The scattering length of the potential 1/(1 + r²)⁴ in the s wave, bounded by its Born series

In the continuum in three dimensions, H = −∇² + g v(r) (ħ = 1, mass ½), with v(r) = 1/(1 + r²)⁴. At zero energy and ℓ = 0 the radial function R approaches 1 − a/r. How tightly do N Born terms confine a at g = −7.6 and g = 50, and what changes with ℓ = 1?

Bounds are rounded outwards (lower ones down, upper ones up), as is the limit on the eigenvalues x, but coefficients in formulas go to the nearest. Percentages, except shares of μ, come from the printed numbers.

In the Born series a = m₀g − m₁g² + m₂g³ − …, each order inserts v and the zero-energy Green function 1/max(r, s) once more. Piecewise Taylor polynomials enclose these nested integrals in 0.7 s:

m₀ = ∫ r² v dr = π/32 ≈ 0.09817477
m₁ ≈ 0.01073787, m₂ ≈ 0.001272395, m₃ ≈ 0.0001522115, m₄ ≈ 0.00001823438, m₅ ≈ 2.184911×10⁻⁶, m₆ ≈ 2.618139×10⁻⁷

These are moments of a positive measure μ on the eigenvalues x of the Birman–Schwinger kernel K = √v (−∇²)⁻¹ √v, and a = ∫ g dμ/(1 + gx). Here Tr K = 1/6 ≈ 0.16667 and Tr K² ≈ 0.014858, which exceeds each x², so 0 < x < 1/8.2. For g > −8.2, Jensen's inequality for dμ shows that 0.0981748g/(1 + 0.109375g) is below a for repulsion and above it for attraction. For x dμ it gives a ≤ 0.0981748g − 0.0107379g²/(1 + 0.118496g). For (1 − 8.2x)dμ, whose mean is (m₁ − 8.2m₂)/(m₀ − 8.2m₁) ≈ 0.0300491, it gives a ≥ 0.0134346g/(1 + 0.0300491g) + 0.0847402g/(1 + 5g/41). With m₀m₂ − m₁² ≈ 9.6153×10⁻⁶, m₀m₃ − m₁m₂ ≈ 1.2805×10⁻⁶ and m₁m₃ − m₂² ≈ 1.5437×10⁻⁸, the two-point Gauss rule sharpens the first formula to (0.0981748g + 0.00233653g²)/(1 + 0.133175g + 0.00160548g²). Decimals are shown rounded, while these formulas, the Born sums and the bounds use unrounded ones. The tables use such rules for N moments, fixing nodes at the ends of the range as needed (Radau, Lobatto), and gaps are relative to a as found by direct integration.

At g = −7.6 the sector has no bound state, since 7.6 < 8.2:
N | Born sum | lower | upper | gap
1 | −0.7461 | −10.20 | −0.74 | 124%
2 | −1.366 | −9.23 | −4.42 | 63%
3 | −1.925 | −8.94 | −6.98 | 26%
4 | −2.433 | −8.66 | −7.582 | 14%
5 | −2.895 | −7.86 | −7.6086 | 3.3%
6 | −3.316 | −7.625 | −7.609848 | 0.20%
7 | −3.700 | −7.61019 | −7.60987375 | 0.0042%
Direct integration (uncertified) gives −7.60987433, so the four-term sum misses by 68% and the Gauss rule by 0.37%.

At g = 50 the series diverges, its radius being below m₀/m₁ ≈ 9.143:
N | Born sum | lower | upper | gap
1 | 4.909 | 0.691 | 4.91 | 453%
2 | −21.94 | 0.758 | 1.127 | 40%
3 | 137.1 | 0.865 | 1.033 | 18%
4 | −814.2 | 0.920 | 0.996 | 8.2%
5 | 4884 | 0.9231 | 0.9341 | 1.2%
6 | −29260 | 0.93147 | 0.9336 | 0.23%
7 | 175300 | 0.93151 | 0.931718 | 0.022%
Direct integration (uncertified) gives 0.931691, so the upper bound has 85% of the slack at N = 4.

With ℓ = 1, R approaches r − a/r²:
m₀ = ∫ r⁴ v dr/3 = π/96 ≈ 0.03272492
m₁ ≈ 0.0003976987, m₂ ≈ 8.637140×10⁻⁶, m₃ ≈ 2.100080×10⁻⁷
Now Tr K = 1/18 ≈ 0.055556 and Tr K² ≈ 0.00078938, so 0 < x < 1/35. For g > −35, 0.0228653g/(1 + 0.00507293g) + 0.00985967g/(1 + g/35) ≤ a ≤ 0.0327249g − 0.000397699g²/(1 + 0.0217178g). At g = −7.6 that is −0.27647 ≤ a ≤ −0.27622, around the integrated −0.2763385, a gap of 0.090% instead of 26%. The Gauss rule (0.0327249g + 0.000505961g²)/(1 + 0.0276138g + 0.0000716528g²) gives a ≤ −0.2763343. Numerically, the largest x is 1/39.12 instead of 1/8.345, and its share of μ 37% instead of 90%.